Bounds on the hydrogen-migration energies of HPN⁺

HPN⁺ lies in the yz plane, with z pointing from P to N and H on the +y side. The geometries, and the symmetries whose lowest states are wanted, are (each labelled in its own group):
∠HPN | P–H | P–N | state | configuration
50° | 1.64 Å | 1.51 Å | ¹A′ in Cs | 6a′² 7a′² 8a′² 9a′² 2a″²
70° | 1.51 Å | 1.53 Å | ¹A′ in Cs | 6a′² 7a′² 8a′² 9a′² 2a″²
90° | 1.47 Å | 1.54 Å | ¹A′ in Cs | 6a′² 7a′² 8a′² 2a″² 9a′²
180° | 1.44 Å | 1.49 Å | ¹A₁ in C₂v | 5σ² 6σ² 7σ² 2π⁴

At each geometry Ĥ is the Coulomb Hamiltonian of 10 electrons (12 more are frozen) in 9 orbitals: the highest occupied orbitals of restricted Hartree–Fock in cc-pVTZ, and the virtual combinations that complete the STO-3G space by largest overlap. Its rounded integrals define a finite-basis problem, not the continuum one. Bound the energy differences, in mEh, from k Lanczos steps on each Hartree–Fock (HF) determinant. Bounds are rounded outwards. Widths are taken from the printed bounds; other table entries, intermediate steps and diagnostics use unrounded values.

As exceptions, Ritz differences, bounds on differences and percentages based on them come from bounds that are already rounded. The percentage after “at least” is rounded down.

Count each spectrum from its own HF energy (−395.326 Eh at 180°), so that the first Lanczos element is a₁ = 0. Later diagonal elements are a_k, and off-diagonal ones b_k. β is the second level rounded down, proved by an untimed Cholesky factorization of the whole matrix with its lowest state lifted. Percentages are the largest uncertified weights of excitations.
∠HPN | HF energy | states | second level | β | largest part of b₁² | b₁ | a₂ | b₂
50° | −77.05117 | 2744 | 82% 9a′ → 10a′ | 110 | 12% 8a′ 2a″ → 10a′ 3a″ | 435.10 | 1722.69 | 855.87
70° | −42.57739 | 2744 | 68% 9a′ → 10a′ | 56 | 8.2% 2a″² → 3a″² | 407.03 | 1611.65 | 840.17
90° | −29.87177 | 2744 | 49% 9a′ → 10a′ | 23 | 8.1% 2a″² → 3a″² | 389.64 | 1574.43 | 829.71
180° | 0 | 1436 | 91% 2π → 3π | 121 | 36% 2π² → 3π² | 488.20 | 1721.85 | 938.15

The lowest Ritz value U is an upper bound, and Temple's U − σ²/(β − U) a lower one. Lehmann's, the best from the same moments, is the lowest level after adding the diagonal element that makes β an eigenvalue. Take k = 2. At 50°, U = 1722.69/2 − √(1722.69²/4 + 435.10²) ≈ −103.66, with the residual σ = 855.87×103.66/√(435.10² + 103.66²) = 198.35, so Temple gives −103.66 − 198.35²/213.66 ≈ −287.8. Lehmann's extra element is 110 + 855.87²/(1722.69 − 110 + 435.10²/110) = 329.7, which gives −258.0. At 90°, U = 1574.43/2 − √(1574.43²/4 + 389.64²) ≈ −91.15, with the residual σ = 829.71×91.15/√(389.64² + 91.15²) = 188.99, so Temple gives −91.15 − 188.99²/114.15 ≈ −404.1. Lehmann's extra element is 23 + 829.71²/(1574.43 − 23 + 389.64²/23) = 107.4, which gives −352.6.

To enclose the difference between 90° and 50° (uncertified, 45.29), start from that of the HF energies, add a bound on the first one's correlation energy, and subtract the opposite bound on the second's. The correlation energies shown use Lehmann's bound:
k | ms | correlation, 50° | correlation, 90° | Ritz difference (no bound) | Temple | Lehmann | width/difference
1 | 14 | [−1721.0, 0] | [−6601.0, 0] | 47.2 | [−6553.9, 1768.2] | [−6553.9, 1768.2] | 180
2 | 27 | [−258.0, −103.6] | [−352.6, −91.1] | 59.7 | [−253.4, 243.9] | [−201.9, 214.1] | 9.2
3 | 42 | [−153.1, −119.4] | [−175.8, −108.3] | 58.28 | [−39.2, 103.6] | [−9.3, 92.0] | 2.2
4 | 57 | [−133.9, −123.2] | [−144.5, −115.0] | 55.38 | [−3.3, 72.1] | [25.8, 66.1] | 0.89
6 | 88 | [−126.9, −125.0] | [−131.9, −122.7] | 49.48 | [16.4, 53.3] | [40.2, 51.4] | 0.25
8 | 120 | [−125.81, −125.46] | [−129.3, −125.9] | 46.74 | [30.23, 47.50] | [43.33, 47.09] | 0.083
10 | 150 | [−125.646, −125.572] | [−128.1, −127.0] | 45.75 | [42.151, 45.940] | [44.651, 45.826] | 0.026
12 | 180 | [−125.613, −125.597] | [−127.65, −127.34] | 45.44 | [44.516, 45.476] | [45.126, 45.453] | 0.0072
16 | 240 | [−125.605, −125.603] | [−127.505, −127.473] | 45.31 | [45.170, 45.313] | [45.277, 45.312] | 0.00077

Against the uncertified −125.60 and −127.50, the printed upper bounds at k = 4 are off by 2.4 and 12.5, which cancel to 10.1 in their difference. In the enclosure they add, along with Lehmann's 8.3 and 17, to 40.2 before its own rounding. The first row to prove that 90° lies above 50° is k = 4. Correlation within this space lowers the difference by at least 3.9%.

∠HPN | largest weights (uncertified) | correlation, k = 16 | above 50° | kJ/mol | CCSD(T), kJ/mol
50° | 91% RHF and 1.9% 2a″² → 3a″² | [−125.605, −125.603] | 0 | 0 | 0
70° | 86% RHF and 1.6% 2a″² → 3a″² | [−126.640, −126.632] | [33.436, 33.447] | [87.78, 87.82] | 91.8
90° | 82% RHF and 3.5% 9a′ → 10a′ | [−127.505, −127.473] | [45.277, 45.312] | [118.87, 118.97] | 122.9
180° | 87% RHF and 6.5% 2π² → 3π² | [−164.661, −164.659] | [37.993, 37.998] | [99.75, 99.77] | 118.1

No other symmetry of the same spin in this space falls below these bounds. So in this model any path from 50° through the 90° geometry climbs at least 118.87 kJ/mol; other paths are not bounded. The last column, uncertified, correlates the valence electrons in all of cc-pVTZ. It puts 90° 3.3% above the middle of its interval.